The best shape of cluster for the attractive Hubbard model on the Lieb lattice at n = 1

Spin-½ electrons move on an infinite two-dimensional lattice with sites A, B and C in each cell. Each cell's bonds, with the far end's cell offset in brackets, are A–B, A–C, B–A(1,0), C–A(0,1). Coordination numbers are 4 for A, and 2 for B and C.

  H = −Σ_bonds t T_ij + Σ_sites (U/2) q_i²,

with T_ij = Σ_σ (c†_iσ c_jσ + h.c.) and q_i = n_i − 1. Here t = 1 and U = −3. There is n = 1 electron per site, and e is the ground-state energy per site.

Which of these clusters of seven sites gives the highest lower bound on e? Sites are named by position, so B10 is site B of cell (1,0).
  (a) A01 B01 A10 C10 A11 B11 A21
  (b) A01 B01 C01 A02 C10 A11 C11
  (c) A01 B01 C01 C10 A11 C11 A12
  (d) A01 B01 C01 C10 A11 B11 C11
  (e) A00 B00 C00 A01 B01 A10 A11
  (f) A01 B01 A10 C10 A11 B11 C11
  (g) A00 B00 C00 A01 B01 A10 C10
  (h) B00 B01 A10 B10 C10 A11 B11

Bounds are rounded outwards (lower ones down, upper ones up). Gaps come from the printed numbers.

Averaging a ground state over the lattice's symmetries keeps its energy and gives equivalent terms equal means. The equivalent sites are B ~ C. So if a cluster operator h has the same total coefficient, for each type of term, as one cell of H, then 3e = ⟨h⟩, which is at least the lowest level λ of h over all sectors of particle number and Sᶻ. Particle–hole symmetry makes a chemical potential unnecessary. A cluster's means refer to the lowest state of h, or to a mixture if there are several. A cell has four bonds, so with the sites numbered as listed, equal weights are:
cluster | bonds | shape | weight of a bond | of a site (A, B)
(a) | 12 25 34 45 56 67 | tree | 2/3 | 1/4, 2/3
(b) | 12 13 26 34 56 67 | tree | 2/3 | 1/3, 1/2
(c) | 12 13 25 45 56 67 | tree | 2/3 | 1/3, 1/2
(d) | 12 13 25 45 56 57 | tree | 2/3 | 1/2, 2/5
(e) | 12 13 26 34 45 57 | path | 2/3 | 1/4, 2/3
(f) | 12 25 34 45 56 57 | tree | 2/3 | 1/3, 1/2
(g) | 12 13 26 34 45 67 | path | 2/3 | 1/3, 1/2
(h) | 13 26 34 35 56 67 | tree | 2/3 | 1/2, 2/5

Upper bounds come from trial states. Uncorrelated sites, filled at random so as to minimize just the on-site terms, have energy −1.5. A BCS state (on-site pair amplitudes up to 0.36) gives e ≤ −2.2185. Separate strips holding 15/16 of the bonds, in matrix-product states of bond dimension 50, give e ≤ −2.1251. A gap is the distance from a lower bound to −2.2185, relative to the energy −1.5 + 2.2185 = 0.7185 gained over the uncorrelated sites.

N lists the particle numbers in one optimal mixture, with uncertified probabilities.
cluster | equal weights | optimized weights | gap | N | seconds
(a) | −2.6692 | −2.4855 | 37% | 6 (0.235), 7 (0.531), 8 (0.234) | 0.5
(b) | −2.6554 | −2.5155 | 41% | 5 (0.075), 6 (0.390), 7 (0.071), 8 (0.389), 9 (0.075) | 0.9
(c) | −2.6726 | −2.4984 | 39% | 5 (0.04), 6 (0.46), 7 (0.01), 8 (0.45), 9 (0.04) | 2
(d) | −2.5185 | −2.3823 | 23% | 4 (0.065), 5 (0.022), 6 (0.558), 7 (0.022), 8 (0.246), 9 (0.022), 10 (0.065) | 2
(e) | −2.6769 | −2.6153 | 55% | 6 (0.47), 7 (0.06), 8 (0.47) | 0.7
(f) | −2.6352 | −2.3660 | 21% | 5 (0.167), 6 (0.246), 7 (0.167), 8 (0.253), 9 (0.167) | 1
(g) | −2.6964 | −2.6207 | 56% | 6 (0.50), 8 (0.50) | 0.8
(h) | −2.5324 | −2.4762 | 36% | 4 (0.29), 6 (0.21), 8 (0.21), 10 (0.29) | 0.8

Cluster (f) is best after optimization, while with equal weights (d) is best. Reweighting helps (f) most, by 0.2692.

The weights of (g) round to
  h = −2.1(T_12 + T_13)/2 − 1.45(T_26 + T_34)/2 − 0.45(T_45 + T_67)/2 − 0.8 q_1² − 0.7(q_4² + q_6²)/2 − 2.95(q_2² + q_3²)/2 − 0.05(q_5² + q_7²)/2.
With 0, 1, 2, … electrons the lowest levels are about −4.50, −5.14, −6.57, −6.86, −7.55, −7.66, −7.862, −7.843, −7.862, −7.66, −7.55, −6.86, −6.57, −5.14, −4.50. The proved minimum gives e ≥ −7.8619/3 ≥ −2.6207.

The weights of (d) round to
  h = −0.28 T_12 − 0.02 T_13 − 1.22 T_25 − 2.48(T_45 + T_56 + T_57)/3 + 0.13 q_1² − 1.63 q_5² − 2.06 q_2² − 0.04 q_3² − 0.9(q_4² + q_6² + q_7²)/3.
The levels are about −4.50, −5.29, −6.97, −7.142, −7.147, −7.147, −7.147, −7.147, −7.147, −7.147, −7.147, −7.142, −6.97, −5.29, −4.50. The proved minimum gives e ≥ −7.1471/3 ≥ −2.3824. A separate certificate, not shown, has less rounded coefficients, and its own minimum over all particle numbers gives −2.3823.

For (f), h is the sum over rows of the coefficient times the average of the operators.
operators | equal share | mean at equal shares (uncertified) | optimized coefficient, rounded
T_ij, total −4:
  T_12, T_34 | 1/3 | 1.70 | −0.36
  T_25, T_45 | 1/3 | 0.70 | −2.07
  T_56, T_57 | 1/3 | 1.12 | −1.57
q_i² on A, total −1.5:
  q_1², q_3² | 2/3 | 0.70 | 0.13
  q_5² | 1/3 | 0.60 | −1.63
q_i² on B and C, total −3:
  q_2², q_4² | 1/2 | 0.67 | −2.51
  q_6², q_7² | 1/2 | 0.80 | −0.49
The levels are about −4.50, −5.23, −6.90, −6.99, −7.085, −7.096, −7.100, −7.096, −7.100, −7.096, −7.085, −6.99, −6.90, −5.23, −4.50. The proved minimum gives e ≥ −7.0996/3 ≥ −2.3666. A separate certificate with less rounded coefficients gives −2.3660. Equal weights let ⟨T_12⟩ exceed ⟨T_25⟩ by 1.00, and the optimum brings both to about 0.94.

The gap 0.1475 of (f) splits among the terms of H by the difference of their uncertified means:
term | coefficient per site | mean in the bound | in the best trial state | part of the gap
T_ij | −4/3 | 0.937 | 0.871 | 0.088
q_i² on A | −0.5 | 0.636 | 0.596 | 0.020
q_i² on B and C | −1 | 0.799 | 0.759 | 0.040

Two shapes can share H, each adding its own λ. Pairing (f) with (a), (b), (c), (d), (e), (g) or (h) gains nothing at this precision.

Result: −2.3660 ≤ e ≤ −2.2185, a gap of 21%. The lower bound comes from the separate certificate for cluster (f).

With U tripled, the optimized bounds become (a) −4.9419, (b) −4.9739, (c) −4.9588, (d) −4.9110, (e) −5.0218, (f) −4.8930, (g) −5.0254 and (h) −4.9563, so the lead is unchanged.